A copper complex with 9 nuclei, in a field

An electron spin 1/2 has H = 70 Sᶻ + Σ A S·I (model values, MHz) with 1 × ⁶³Cu (I = 3/2, A = 4) and 8 × ¹H (I = 1/2, A = 3). Bound the lowest energy E at M = Sᶻ + Σ Iᶻ = −4, 0 and 3.

Bounds are rounded outwards (lower ones down, upper ones up), and the pieces' minima and the coefficients in Hψ/ψ are rounded down. Gains and percentages come from the printed bounds.

A star of bonds has no sign problem, so by Perron–Frobenius each group's total spin K is maximal in the lowest state, K = (3/2, 4). Give each a piece A S·K + βSᶻ − μm, with m = Sᶻ + Kᶻ. These sum to H − μM if Σβ = 70 + μ, and then E ≥ μM + the sum of their minima. Their lower Breit–Rabi levels are −A/4 − μm − ½√(A²(K+½)² + 2Aβm + β²), or AK/2 ± β/2 − μm in the stretched states m = ±(K+½). With μ = 0, β = (34, 36) gives E ≥ −20.314 − 24.384 = −44.698 at every M.

Barta's bound is E ≥ min Hψ/ψ for any ψ > 0, with the off-diagonal elements made negative. View a group as 2K qubits with n up, and take ψ = Π zⁿ. To the diagonal energy, flip-flops add −Σ|A|z(2K − n)/2 with the electron up, and −Σ|A|n/(2z) with it down.

M = −4. The basis state Sᶻ = −1/2, Kᶻ = (1/2, −4) gives E ≤ −(70 + 4×1/2 − 3×4)/2 = −30. With μ = −2.1 the minima are:
  A = 4, β = 28, at m = −1: −1 − 2.1 − ½√(8² − 224 + 28²) ≥ −15.590
  A = 3, β = 39.9, at m = −9/2 (stretched): 6 − 19.95 − 9.45 ≥ −23.400
So E ≥ −15.590 − 23.400 + 8.4 = −30.59. With z = (6.45, 1.85), Hψ/ψ is at least:
  electron up, Σn = 1: −34.9 + 14.9n₁ + 4.275n₂, least at (0, 1): −30.625
  electron down, Σn = 2: −26 − 2.311n₁ − 2.311n₂, least at (2, 0): −30.622
So E ≥ −30.625 by Barta. Diagonalizing 5 states certifies [−30.50129, −30.50128], with ⟨Kᶻ⟩ ≈ (0.04, −3.55).

M = 0. The basis state Sᶻ = −1/2, Kᶻ = (3/2, −1) gives E ≤ −(70 + 4×3/2 − 3×1)/2 = −36.5. With μ = −1.54 the minima are:
  A = 4, β = 20, at m = 1: −1 + 1.54 − ½√(8² + 160 + 20²) ≥ −11.950
  A = 3, β = 48.46, at m = −3/2: −0.75 − 2.31 − ½√(13.5² − 436.14 + 48.46²) ≥ −25.943
So E ≥ −11.950 − 25.943 = −37.893. With z = (6.8, 6.8), Hψ/ψ is at least:
  electron up, Σn = 5: −96.4 + 15.6n₁ + 11.7n₂, least at (0, 5): −37.9
  electron down, Σn = 6: −26 − 2.295n₁ − 1.721n₂, least at (3, 3): −38.048
So E ≥ −38.048 by Barta. Diagonalizing 8 states certifies [−37.44782, −37.44781], with ⟨Kᶻ⟩ ≈ (1.11, −0.62).

M = 3. The basis state Sᶻ = −1/2, Kᶻ = (3/2, 2) gives E ≤ −(70 + 4×3/2 + 3×2)/2 = −41. With μ = −1.3 the minima are:
  A = 4, β = 23.7, at m = 1: −1 + 1.3 − ½√(8² + 189.6 + 23.7²) ≥ −13.977
  A = 3, β = 45, at m = 3/2: −0.75 + 1.95 − ½√(13.5² + 405 + 45²) ≥ −24.356
So E ≥ −13.977 − 24.356 − 3.9 = −42.233. With z = (13.3, 18.1), Hψ/ψ is at least:
  electron up, Σn = 8: −271 + 28.6n₁ + 28.65n₂, least at (3, 5): −41.95
  electron down, Σn = 9: −26 − 2.151n₁ − 1.583n₂, least at (3, 6): −41.951
So E ≥ −41.951 by Barta. Diagonalizing 7 states certifies [−41.74088, −41.74087], with ⟨Kᶻ⟩ ≈ (1.36, 2.13).

Each bound's distance from the upper end of E's enclosure, relative to that end's gain below the basis state. The last two bounds optimize a log ψ that is quadratic in the n's:
M | gain | pieces | Barta | quadratic, lower | quadratic, upper
−4 | 0.50128 | 18% | 25% | −30.50129 (<0.01%) | −30.50128 (<0.01%)
0 | 0.94781 | 47% | 63% | −37.521 (7.7%) | −37.44692 (0.094%)
3 | 0.74087 | 66% | 28% | −41.760 (2.6%) | −41.74068 (0.026%)